Weighted cluster bounds for the mass-imbalanced Hubbard model on a chain with four-rings, hexagons and five sites per cell at n = 1

Spin-½ electrons move on an infinite one-dimensional lattice with sites A, B, C, D and E in each cell. Each cell's bonds, with the far end's cell offset in brackets, are of three types:
  α: A–D, A–D(1)
  β: B–E, C–E, C–E(1), E–B(1)
  γ: D–E
Coordination numbers are 2 for A, B and C, 3 for D, and 5 for E.

  H = Σ_bonds [−t↑ T↑_ij − t↓ T↓_ij] + Σ_sites (U/2) q_i²,

with T↑_ij = c†_i↑ c_j↑ + h.c., T↓_ij = c†_i↓ c_j↓ + h.c. and q_i = n_i − 1. Here t↑ = 1, t↓ = 0.6 and U = 3. There is n = 1 electron per site, with any magnetization, and e is the ground-state energy per site. How well do clusters of 2 to 8 sites bound e from below?

Bounds are rounded outwards (lower ones down, upper ones up), and levels are rounded down unless marked “about”. Unless stated otherwise, gaps and percentages come from the printed numbers.

Single bonds. Sharing each site's terms equally among its bonds writes H as a sum of two-site operators h.
  α, 2 per cell (1 = A, 2 = D): h = −T↑_12 − 0.6 T↓_12 + 0.75 q_1² + 0.5 q_2². With N = 0 to 4 electrons the lowest levels are 1.25, 0.625 − 0.125√65 ≥ −0.3828, −1.0928, 0.625 − 0.125√65 ≥ −0.3828 and 1.25.
  β, 4 per cell (1 = B, 2 = E): h = −T↑_12 − 0.6 T↓_12 + 0.75 q_1² + 0.3 q_2². The levels are 1.05, −0.5, −1.1590, −0.5 and 1.05.
  γ, 1 per cell (1 = D, 2 = E): h = −T↑_12 − 0.6 T↓_12 + 0.5 q_1² + 0.3 q_2². The levels are 0.8, 0.4 − 0.1√101 ≥ −0.6050, 0.4 − 0.4√17 ≥ −1.2493, 0.4 − 0.1√101 ≥ −0.6050 and 0.8.
The minima add, so e ≥ [2 × (−1.0928) + 4 × (−1.159) − 1.2493]/5 ≥ −1.6142.

Upper bounds come from trial states. Uncorrelated sites, filled at random so as to minimize just the on-site terms, have energy 0. A Hartree–Fock state (local spins up to 0.41, a net spin of 0.10 per site) gives e ≤ −0.5101. Matrix-product states of bond dimension 16, 40 and 100 give e ≤ −0.5330, −0.5560 and −0.5606, the last with Sᶻ = 1/2 per cell. A gap is the distance from a lower bound to −0.5606, relative to the energy 0.5606 gained over the uncorrelated sites.

Anderson's clusters. Averaging a ground state over the lattice's symmetries keeps its energy and gives equivalent terms equal means. The equivalent sites are B ~ C. So if a cluster operator h has the same total coefficient, for each type of term, as one cell of H − μ Σ q_i, then 5e = ⟨h⟩, which is at least the lowest level λ of h over all sectors of particle number and Sᶻ. Each bound has its own best μ, and a cluster's means refer to a mixture of the lowest states of h with the right density. Several clusters (I, II, …) may share h, and then their λ add. In equal sharing, each of them counts once for every symmetric copy that it has per cell. The table gives the lower bound on e when each total is shared equally, and when the shares are optimized. Sites are named by position, so B1 is site B of cell 1.
row | sites | shape | bonds | largest sector | equal weights | optimized | gap | seconds
(a) | A0 D0 E0; C0 E0 B1 | path; path | 1α 1γ; 2β | 9 | −1.1128 | −1.0728 | 91% | 0.2
(b) | A0 D0 E0; C0 E0 E1 | path; path | 1α 1γ; 2β | 9 | −1.0573 | −1.0437 | 86% | 0.1
(c) | A0 C0 D0 E0 | path | 1α 1β 1γ | 36 | −1.3369 | −1.3369 | 138% | <0.1
(d) | A0 C0 D0 E0 B1 | tree | 1α 2β 1γ | 100 | −1.0346 | −1.0346 | 85% | <0.1
(e) | A0 C0 A1 D1 E1 | tree | 2α 1β 1γ | 100 | −1.1849 | −1.1849 | 111% | <0.1
(f) | A0 C0 D0 E0 B1 E1 | 4-ring, two dangling sites | 1α 4β 1γ | 400 | −0.8510 | −0.8448 | 51% | 0.6
(g) | A0 C0 D0 A1 D1 E1 | tree | 3α 1β 1γ | 400 | −1.1960 | −1.1607 | 107% | 0.8
(h) | A0 C0 D0 E0 B1 D1 E1 | 4-ring, two 6-rings | 2α 4β 2γ | 1225 | −0.7315 | −0.7315 | 30% | 0.9
(i) | A0 C0 D0 E0 A1 D1 E1 | 6-ring, one dangling site | 3α 2β 2γ | 1225 | −0.8842 | −0.8529 | 52% | 4
(j) | A0 C0 D0 E0 A1 B1 D1 E1 | 4-ring, two 6-rings, one dangling site | 3α 4β 2γ | 4900 | −0.7096 | −0.6792 | 21% | 20
(k) | A0 A1 C1 D1 E1 A2 D2 E2 | 6-ring, two dangling sites | 4α 2β 2γ | 4900 | −0.8542 | −0.8400 | 50% | 17
With equal weights (c), (e), (g), (i) and (k) each lose to some smaller cluster.

Number the sites as listed, from 1. Row (a) has bonds α 12, γ 23 in I and β 12 23 in II. Its optimized weights, at μ = 0, round to
  h on I = −1.2 T↓_12 − 0.6 T↓_23 − 2 T↑_12 − T↑_23 + 1.5 q_1² + 1.5 q_2² − 0.07 q_3².
  h on II = −2.4(T↓_12 + T↓_23)/2 − 4(T↑_12 + T↑_23)/2 + 3(q_1² + q_3²)/2 + 1.57 q_2².
With 0, 1, 2, … electrons the lowest levels are about 2.93, −0.71, −2.397, −2.394, −2.397, −0.71, 2.93 on I; 4.57, 0.21, −2.16, −2.969, −2.16, 0.21, 4.57 on II. The proved minima give e ≥ [−2.3970 − 2.9692]/5 ≥ −1.0733. A separate certificate, not shown, has less rounded coefficients, and its own minima over all particle numbers give −1.0728.

Row (b) has bonds α 12, γ 23 in I and β 12 13 in II. Its optimized weights, at μ = 0, round to
  h on I = −1.2 T↓_12 − 0.6 T↓_23 − 2 T↑_12 − T↑_23 + 1.5 q_1² + 1.5 q_2² − 0.07 q_3².
  h on II = −2.4(T↓_12 + T↓_13)/2 − 4(T↑_12 + T↑_13)/2 + 3 q_1² + 1.57(q_2² + q_3²)/2.
The levels are about 2.93, −0.71, −2.397, −2.394, −2.397, −0.71, 2.93 on I; 4.57, −0.36, −2.38, −2.824, −2.38, −0.36, 4.57 on II. The proved minima give e ≥ [−2.3970 − 2.8239]/5 ≥ −1.0442. A separate certificate with less rounded coefficients gives −1.0437.

Row (f) has bonds α 13, β 24 26 45 56, γ 34. In its certificate, at μ = 0, h is the sum over rows of the coefficient times the average of the operators.
operators | equal share | mean at equal shares (uncertified) | optimized coefficient, rounded
T↑_ij on β bonds, total −4:
  T↑_24, T↑_45 | 1/2 | 0.43 | −2.44
  T↑_26, T↑_56 | 1/2 | 0.46 | −1.56
T↓_ij on β bonds, total −2.4:
  T↓_24, T↓_45 | 1/2 | 0.42 | −1.52
  T↓_26, T↓_56 | 1/2 | 0.44 | −0.88
q_i² on E, total 1.5:
  q_4² | 1/2 | 0.23 | 1.76
  q_6² | 1/2 | 0.19 | −0.26
The terms that leave no choice add −2 T↑_13 − 1.2 T↓_13 − T↑_34 − 0.6 T↓_34 + 1.5 q_1² + 3(q_2² + q_5²)/2 + 1.5 q_3².
The levels are about 7.50, 3.44, 0.34, −1.83, −3.34, −4.223, −4.224, −4.223, −3.34, −1.83, 0.34, 3.44, 7.50. The proved minimum gives e ≥ −4.2238/5 ≥ −0.8448. Equal weights let ⟨q_4²⟩ exceed ⟨q_6²⟩ by 0.04, and the optimum brings both to about 0.21.

Reweighting (f) gains 0.0062, or 2.1% of its gap at equal weights. By the unrounded bounds of separate runs, reweighting only q_i² gives 11% of that gain, only T↑_ij gives 3%, only T↓_ij gives 2% and only q_i gives under 1%. Reweighting all but q_i² gives 4%, all but T↑_ij gives 33%, all but T↓_ij gives 44% and all but q_i gives over 99%.

The gap 0.2842 of (f) splits among the terms of H by the difference of their uncertified means:
term | coefficient per site | mean in the bound | in the best trial state | part of the gap
T↑_ij on α bonds | −0.4 | 0.876 | 0.492 | 0.154
T↓_ij on α bonds | −0.24 | 0.882 | 0.475 | 0.098
T↑_ij on β bonds | −0.8 | 0.446 | 0.370 | 0.061
T↓_ij on β bonds | −0.48 | 0.436 | 0.352 | 0.040
T↑_ij on γ bonds | −0.2 | 0.245 | 0.380 | −0.027
T↓_ij on γ bonds | −0.12 | 0.217 | 0.382 | −0.020
q_i² on A | 0.3 | 0.291 | 0.218 | −0.022
q_i² on B and C | 0.6 | 0.194 | 0.157 | −0.022
q_i² on D | 0.3 | 0.306 | 0.274 | −0.010
q_i² on E | 0.3 | 0.211 | 0.317 | 0.032

Result: −0.6792 ≤ e ≤ −0.5606, a gap of 21%. The lower bound comes from row (j), by a separate certificate that is not shown. The best mean-field energy found, −0.5101, is too high by 0.0505 to 0.1691.